Weighted clusters for the spin-1 bilinear-biquadratic model on the J₁–J₂ honeycomb lattice, J = (1, 1), b = 1.5

Spins 1 sit on the infinite J₁–J₂ honeycomb lattice. Its 2D cell has two sites (A1, A2), and A2(−1,0) is A2 shifted by (−1,0) cells. Each cell's nine bonds form two symmetry classes:
class 1, J₁ = 1: A1–A2, A1–A2(−1,0), A1–A2(0,−1) (first neighbours, making a connected net)
class 2, J₂ = 1: A1–A1(1,0), A1–A1(0,1), A1–A1(1,−1), A2–A2(1,0), A2–A2(0,1), A2–A2(1,−1) (second neighbours, making separate nets)
H = Σ J [Sᵢ·Sⱼ + b (Sᵢ·Sⱼ)²] counts each bond once, with b = 1.5 and ħ = 1. Bound the ground-state energy per site, e.

Bounds are rounded outwards (lower ones down, upper ones up), and a tiny safety margin can shift even round values. Gaps and percentages come from the printed numbers.

Let c₁, c₂ be the means of ⟨S·S⟩ over each class and q₁, q₂ those of ⟨(S·S)²⟩ over each class. Then e = 1.5 c₁ + 3c₂ + 2.25 q₁ + 4.5 q₂. One bond has S·S = −2, −1, 1 at total spin 0, 1, 2, with levels 4, 0.5, 2.5. Term by term, e ≥ (9/2) × 0.5 = 2.2500.

Any state bounds e from above. These repeat a unit along the given cell vectors, perhaps with commuting or disjoint gates on top, so that interval arithmetic can evaluate them on the infinite lattice.
optimized unit | repeated by | e ≤
20 unentangled spins | (5,−5) (1,1) | 7.3820
two 10-site clusters | (5,−5) (1,1) | 7.1254
two 10-site clusters joined by six 3-site and one 2-site gate | (5,−5) (1,1) | 7.0284

For Anderson's cluster bound, spread one cell's total couplings, 3 for c₁, 6 for c₂, 4.5 for q₁ and 9 for q₂, over the matching terms in a cluster, to make an operator W. Averaged over its symmetry copies, ⟨W⟩ = 2e in the ground state, so e ≥ λ/2 for its lowest eigenvalue λ. The weights can be tuned, and other terms added with weights that cancel over equivalent places, since neither changes that average. These are six of 42 clusters tried with tuned weights, each the best trade-off of bound and simplicity in its size range, except III, picked as a weaker contrast:
I, A1 with three of its nine neighbours: A1, A2, A2(−1,0), A2(0,−1)
II, a triangle with two of its 14 neighbours: A1, A2, A1(1,0), A1(0,1), A1(1,−1)
III, a class-2 triangle with three of its 15 neighbours: A1, A1(1,0), A1(1,−1), A2, A2(0,−1), A2(1,−1)
IV, A1 with three of its nine neighbours and three further sites: A1, A2, A2(−1,0), A2(0,−1), A2(1,−1), A2(−1,1), A2(−1,−1)
V, A1 with seven of its nine neighbours: A1, A2, A2(−1,0), A2(0,−1), A1(−1,0), A1(0,−1), A1(1,−1), A1(−1,1)
VI, A1 with its nine neighbours: A1, A2, A2(−1,0), A2(0,−1), A1(1,0), A1(−1,0), A1(0,1), A1(0,−1), A1(1,−1), A1(−1,1)

The table has certified lower bounds on e, with the number of free weights in brackets. The gap is from a row's best bound to the best trial state's energy, relative to 1.9716, that state's depth below the infinite-temperature energy 9.
cluster | sites | bonds by class | equal weights | tuned weights | added pair terms | added four-site terms | gap | seconds
I | 4 | 3+3 | 4.4999 | none free | none free | none free | 128% | <0.1
II | 5 | 3+5 | 5.3253 | 5.6350 (6) | none free | 5.6904 (7) | 68% | 0.2
III | 6 | 6+6 | 4.2978 | none free | none free | none free | 138% | 0.1
IV | 7 | 3+9 | 5.4105 | 5.7593 (2) | none free | none free | 64% | 0.2
V | 8 | 7+10 | 5.4565 | 5.9882 (16) | 5.9936 (20) | 6.0061 (53) | 52% | 6
VI | 10 | 9+15 | 5.9523 | 6.3717 (8) | none free | not run | 33% | 35
On VI, tuned weights close 39% of the gap from 5.9523 and added pair terms none. The 5 sites of II beat the 6 of III by 1.3926.

Number the sites of VI from 1 to 10. Each row's terms share its weight evenly.
for | terms | equal weight | mean in a ground state of that W | tuned weight
c₁ | 1–2, 1–3, 1–4 | 1 | −0.068 | 1.75
c₁ | 2–5, 2–7, 3–6, 3–10, 4–8, 4–9 | 2 | −0.357 | 1.25
c₂ | 1–5, 1–6, 1–7, 1–8, 1–9, 1–10 | 2.4 | −0.335 | 4.76
c₂ | 2–3, 2–4, 3–4 | 1.2 | −0.630 | 0.15
c₂ | 5–7, 6–10, 8–9 | 1.2 | −0.609 | 0.64
c₂ | 5–9, 6–8, 7–10 | 1.2 | −0.495 | 0.45
q₁ | 1–2, 1–3, 1–4 | 1.5 | 1.322 | 2.19
q₁ | 2–5, 2–7, 3–6, 3–10, 4–8, 4–9 | 3 | 1.142 | 2.31
q₂ | 1–5, 1–6, 1–7, 1–8, 1–9, 1–10 | 3.6 | 1.209 | 6.17
q₂ | 2–3, 2–4, 3–4 | 1.8 | 1.054 | 0.18
q₂ | 5–7, 6–10, 8–9 | 1.8 | 1.091 | 1.82
q₂ | 5–9, 6–8, 7–10 | 1.8 | 1.083 | 0.83
Equal weights let c₂ be −0.630 on 2–3 but −0.335 on the equivalent 1–5. Tuning gives these two terms the weights 0.050 and 0.79, and both means become −0.360 in a mixture of the tuned W's lowest states. For total Sᶻ = 0, 1, 2, 3, 4, W's lowest levels are 12.7414, 12.7414, 12.7427, 12.7456, 12.7456, and no other sector goes below the least of them. With these rounded weights, interval Cholesky factorization proves W ≥ 12.7414, so e ≥ 6.3707. The table's 6.3717 comes from a separate certificate, with the weights tuned to seven decimals.

The best lower bound is the table's entry for VI with tuned weights, whose certificate isn't printed. So 6.3717 ≤ e ≤ 7.0284, which is 0.3536 to 1.0103 below the unentangled state's 7.3820.
uncertified mean | optimum of cluster VI | best trial state | difference × coefficient in e
c₁ | −0.1912 | −0.0920 | 0.1488
c₂ | −0.3598 | −0.1848 | 0.5250
q₁ | 1.2695 | 1.2532 | −0.0367
q₂ | 1.0848 | 1.0891 | 0.0194
The last column adds up to 0.6565, which differs from cluster VI's gap of 0.6567 owing to rounding.

Retuning cluster V, without added terms, at other values of b gives these bounds, beside its uncertified means:
b | e ≥ | c₁ | c₂ | q₁ | q₂
0 | −2.4924 | −0.30 | −0.68 | 1.53 | 1.67
0.5 | 0.6154 | −0.19 | −0.65 | 1.33 | 1.24
1 | 3.3699 | −0.15 | −0.58 | 1.28 | 1.14
2 | 8.5446 | −0.09 | −0.49 | 1.24 | 1.07
2.5 | 11.0678 | −0.06 | −0.47 | 1.23 | 1.06
3.5 | 16.0588 | 0.001 | −0.43 | 1.23 | 1.04
Used as a trial state at another b, the original ground state has energy e + (1.5 q₁ + 3q₂)(b − 1.5), which can't be below that row's bound. Since e ≤ 7.0284, b = 3.5 gives 1.5 q₁ + 3q₂ ≥ (16.0588 − 7.0284)/2 ≥ 4.515 and b = 0 gives 1.5 q₁ + 3q₂ ≤ (−2.4924 − 7.0284)/(−1.5) ≤ 6.348.